Temple's inequality for a quadratic-plus-quartic potential in four dimensions

(a) A particle in four dimensions has H = −∇² + V with V = 2r⁴ + r²/2 (ħ²/2m = 1). E₀ is its lowest energy with angular momentum ℓ = 2. Enclose E₀ from the mean and variance of H in simple states, with a proved bound on the next level.
(b) As in (a), with V = 2r⁴ + r².
(c) As in (a), with V = 2r⁴ + 4r².

Bounds are rounded outwards (lower ones down, upper ones up), and energy variances are rounded up. Gaps and percentages come from the rounded numbers as printed.

(a) Writing ψ = r²Yf(r), with Y a spherical harmonic, makes f a radial function in 8 dimensions, with ∇²f = f″ + 7f′/r and weight r⁷.

Let E₁ be the next level in this sector. The harmonic potential V₀ = 9r² has levels eₙ = 3(4n + 8). Since
  V − V₀ + 73/8 = 2r⁴ − 17r²/2 + 73/8 = 2(r² − 17/8)² + 3/32 ≥ 0
min–max gives E₁ ≥ 36 − 73/8 = 215/8.

If E₁ ≥ ρ, then (H − E₀)(H − ρ) ≥ 0, so a state of mean energy η < ρ and variance σ² gives Temple's bounds η − σ²/(ρ − η) ≤ E₀ ≤ η. Take ρ = 215/8.

For f = φ = e^(−7r²/5), (H − 112/5)f = (2r⁴ − 367r²/50)φ. Averaging over the normalized φ², ⟨rⁿ⁺²⟩/⟨rⁿ⟩ = 5(n + 8)/28, so ⟨r²⟩ = 10/7, ⟨r⁴⟩ = 125/49, ⟨r⁶⟩ = 1875/343 and ⟨r⁸⟩ = 9375/686. Then
  (f, (H − 112/5)f) = ⟨2r⁴ − 367r²/50⟩ = 250/49 − 367/35 = −1319/245
  ‖(H − 112/5)f‖² = ⟨4r⁸ − 734r⁶/25 + 134689r⁴/2500⟩ = 18750/343 − 55050/343 + 134689/980 = 216823/6860
so η = 112/5 − 1319/245 = 4169/245 and σ² = 216823/6860 − (1319/245)² < 2.63. Thus E₀ ≥ 4169/245 − 2.63/(215/8 − 4169/245) > 16.749.

So 16.749 ≤ E₀ ≤ 17.017, a gap of 1.6% of the height above the bottom of the well. Numerically (uncertified) E₀ ≈ 16.9200. On the same scale the lower bound misses it by 1.0%, and the upper by 0.57%. With the numerical E₁ ≈ 29.94 for ρ, this state would give about 16.8128 (uncertified).

(b) The harmonic potential V₀ = 9r² has levels eₙ = 3(4n + 8). Since
  V − V₀ + 8 = 2r⁴ − 8r² + 8 = 2(r² − 2)² ≥ 0
min–max gives E₁ ≥ 36 − 8 = 28.

Take ρ = 28.

For f = φ = e^(−3r²/2), (H − 24)f = (2r⁴ − 8r²)φ. Averaging over the normalized φ², ⟨rⁿ⁺²⟩/⟨rⁿ⟩ = (n + 8)/6, so ⟨r²⟩ = 4/3, ⟨r⁴⟩ = 20/9, ⟨r⁶⟩ = 40/9 and ⟨r⁸⟩ = 280/27. Then
  (f, (H − 24)f) = ⟨2r⁴ − 8r²⟩ = 40/9 − 32/3 = −56/9
  ‖(H − 24)f‖² = ⟨4r⁸ − 32r⁶ + 64r⁴⟩ = 1120/27 − 1280/9 + 1280/9 = 1120/27
so η = 24 − 56/9 = 160/9 and σ² = 1120/27 − (56/9)² = 224/81. Thus E₀ ≥ 160/9 − (224/81)/(28 − 160/9) = 1208/69 > 17.507.

So 17.507 ≤ E₀ ≤ 17.778, a gap of 1.5% of the height above the bottom of the well. Numerically (uncertified) E₀ ≈ 17.6415. On the same scale the lower bound misses it by 0.76%, and the upper by 0.77%. With the numerical E₁ ≈ 30.85 for ρ, this state would give about 17.5662 (uncertified).

(c) The harmonic potential V₀ = 9r² has levels eₙ = 3(4n + 8). Since
  V − V₀ + 25/8 = 2r⁴ − 5r² + 25/8 = 2(r² − 5/4)² ≥ 0
min–max gives E₁ ≥ 36 − 25/8 = 263/8.

Take ρ = 263/8.

For f = φ = e^(−5r²/3), (H − 80/3)f = (2r⁴ − 64r²/9)φ. Averaging over the normalized φ², ⟨rⁿ⁺²⟩/⟨rⁿ⟩ = 3(n + 8)/20, so ⟨r²⟩ = 6/5, ⟨r⁴⟩ = 9/5, ⟨r⁶⟩ = 81/25 and ⟨r⁸⟩ = 1701/250. Then
  (f, (H − 80/3)f) = ⟨2r⁴ − 64r²/9⟩ = 18/5 − 128/15 = −74/15
  ‖(H − 80/3)f‖² = ⟨4r⁸ − 256r⁶/9 + 4096r⁴/81⟩ = 3402/125 − 2304/25 + 4096/45 = 29338/1125
so η = 80/3 − 74/15 = 326/15 and σ² = 29338/1125 − (74/15)² = 1958/1125. Thus E₀ ≥ 326/15 − (1958/1125)/(263/8 − 326/15) > 21.5771.

For f = (1 + r²)φ with φ = e^(−2r²), (H − 22)f = (2r⁶ − 10r⁴ + 14r² − 6)φ. Averaging over the normalized φ², ⟨rⁿ⁺²⟩/⟨rⁿ⟩ = (n + 8)/8, so ⟨r²⟩ = 1, ⟨r⁴⟩ = 5/4, ⟨r⁶⟩ = 15/8, ⟨r⁸⟩ = 105/32, ⟨r¹⁰⟩ = 105/16 and ⟨r¹²⟩ = 945/64. Then
  ‖f‖² = ⟨r⁴ + 2r² + 1⟩ = 5/4 + 2 + 1 = 17/4
  (f, (H − 22)f) = ⟨2r⁸ − 8r⁶ + 4r⁴ + 8r² − 6⟩ = 105/16 − 15 + 5 + 8 − 6 = −23/16
  ‖(H − 22)f‖² = ⟨4r¹² − 40r¹⁰ + 156r⁸ − 304r⁶ + 316r⁴ − 168r² + 36⟩ = 945/16 − 525/2 + 4095/8 − 570 + 395 − 168 + 36 = 23/16
so η = 22 + (−23/16)/(17/4) = 1473/68 and σ² = (23/16)/(17/4) − (23/68)² = 1035/4624. Thus E₀ ≥ 1473/68 − (1035/4624)/(263/8 − 1473/68) = 26403/1220 > 21.6418.

So 21.6418 ≤ E₀ ≤ 21.6618, a gap of 0.092% of the height above the bottom of the well. Numerically (uncertified) E₀ ≈ 21.65645. On the same scale the lower bounds 21.5771 and 21.6418 miss it by 0.37% and 0.068%, and the upper bounds 21.7334 and 21.6618 by 0.36% and 0.025%. With the numerical E₁ ≈ 36.01 for ρ, the last state would give about 21.64616 (uncertified).